Stretching zero-point energy of iodoarsine

Consider the 3 bonds of iodoarsine (SMILES [AsH2]I), leaving out all other motion: 1 is As–I (2.592 Å, a = 1.3 Å⁻¹); 2 and 3 are As–H (1.527 Å, a = 1.54 Å⁻¹). With Δrᵢ a bond's extension and aᵢ its Morse parameter, let xᵢ = aᵢΔrᵢ ∈ ℝ, pᵢ = −i∂/∂xᵢ and yᵢ = 1 − exp(−xᵢ). Wilson's kinetic matrix and B3LYP/def2-TZVPP force constants, rounded and without couplings under 0.4%, give symmetric matrices g and f. In cm⁻¹, H = p·gp + y·fy, with

p·gp = 0.605p₁² + 40.2(p₂² + p₃²) − 0.072(p₁p₂ + p₁p₃),
y·fy = 22600y₁² + 29300(y₂² + y₃²) − 260y₂y₃.

Bound its lowest eigenvalue E. All claims are about this model, not about experiment.

Bounds, including any figure marked "at least", are rounded outwards (lower ones down, upper ones up); within lower bounds, ε and d·η/2 are rounded up, and the bonds' energies down, while the full N is shrunk slightly. The percentages below come from the printed numbers.

Uncoupled, each bond would be a Morse oscillator with energy √(gᵢᵢfᵢᵢ) − gᵢᵢ/4, in all 116.7804 + 2·1075.2426 = 2267.2656. Since |2gᵢⱼpᵢpⱼ| ≤ ε(gᵢᵢpᵢ² + gⱼⱼpⱼ²) for ε = |gᵢⱼ|/√(gᵢᵢgⱼⱼ), and likewise for f, paying for the cross terms leaves the shares (0.984, 0.992, 0.992) of the gᵢᵢ and (1, 0.995, 0.995) of the fᵢᵢ. So E ≥ 115.84 + 2·1068.26 = 2252.36, and with one quantum in bond 1 the next level is at least 2483.15.

Completing a square with any vector field F(x) gives p·gp ≥ div F − F·g⁻¹F. Take F = N(y − η) for a matrix N with diagonal d, so that div F = Σdᵢ(1 − yᵢ), and put η = f⁻¹d/2. What remains is a quadratic form, and

E ≥ tr N − d·η/2 whenever f − Nᵀg⁻¹N ⪰ 0.

For N = diag(114.3, 1081.5, 1081.5) that matrix has the pivots 1000, 170, 9.04, and E ≥ 2277.3 − 20.20. The choice N = √(gf) makes the matrix vanish. Its trace is half the sum of the harmonic frequencies 233.9, 2165.8, 2175.4, which before their rounding is at least 2287.505813. It has d = (116.93, 1085.29, 1085.29) and η = (0.00259, 0.0186, 0.0186), whose unrounded values give d·η/2 ≤ 20.340706. A rounded version that passes the test exactly is N = [116.92, −0.88, −0.88; −0.68, 1085.27, −2.41; −0.68, −2.41, 1085.27], which gives 2267.120.

From above, take the product of exp(−bᵢ(1 − mᵢ)xᵢ + bᵢyᵢ), with b = (193.3, 27, 27) and means ⟨y⟩ = m = (0.00259, 0.0186, 0.0186). Its energy is 1123.5334 (kinetic) + 1123.3077 (variances) + 20.3349 (m·fm). Ritz's method multiplies it by polynomials in y. Each distance below is to the best opposite bound, 2267.165146 or 2267.165147, relative to the anharmonic correction 20.340706.

method | bound | distance | time
N diagonal | ≥ 2257.10 | 49% | 30 ms
N full (9 entries) | ≥ 2267.165107 | 0.00020% | 5 ms
degree 0 (1 function) | ≤ 2267.176 | 0.053% | 20 ms
degree 2 (10 functions) | ≤ 2267.16531 | 0.00081% | 30 ms
degree 4 (35 functions) | ≤ 2267.165147 | 4.9×10⁻⁶% | 20 ms
degree 6 (84 functions) | ≤ 2267.165147 | 4.9×10⁻⁶% | 30 ms

Temple's inequality, with the variance 1.444×10⁻⁵ at degree 6 and the next level's bound 2483.15, gives E ≥ 2267.165146. That beats the full N. So 2267.165146 ≤ E ≤ 2267.165147 for iodoarsine, and the uncoupled value is too high by at least 0.10.

Forcing some entries of N to zero, and maximizing its trace again, shows what the 2 kinds of pair with the largest |NᵢⱼNⱼᵢ| are worth; the loss is the fall in the lower bound. Couplings are relative to the geometric mean of the diagonal, and the correlation of the y's is the Ritz state's.

pairs | bonds | in g | in f | correlation | loss
(2,3) | As–H, As–H | 0 | −0.004 | 0.002 | 4.7
(1,2) (1,3) | As–I, As–H | −0.007 | 0 | −0.002 | 3.6

For other masses, recalculate the full N, and the Ritz value at degree 6 with b and m adapted to the new g. A deuteron on bond 2 makes g₂₂ = 20.38 and 1959.5961 ≤ E ≤ 1959.5962.

Gaps and ratios use the printed bounds unless stated. Intermediate decimals and uncertified values are each rounded from full precision. The final lower bound is from Temple's inequality. The rounded N that is printed proves less.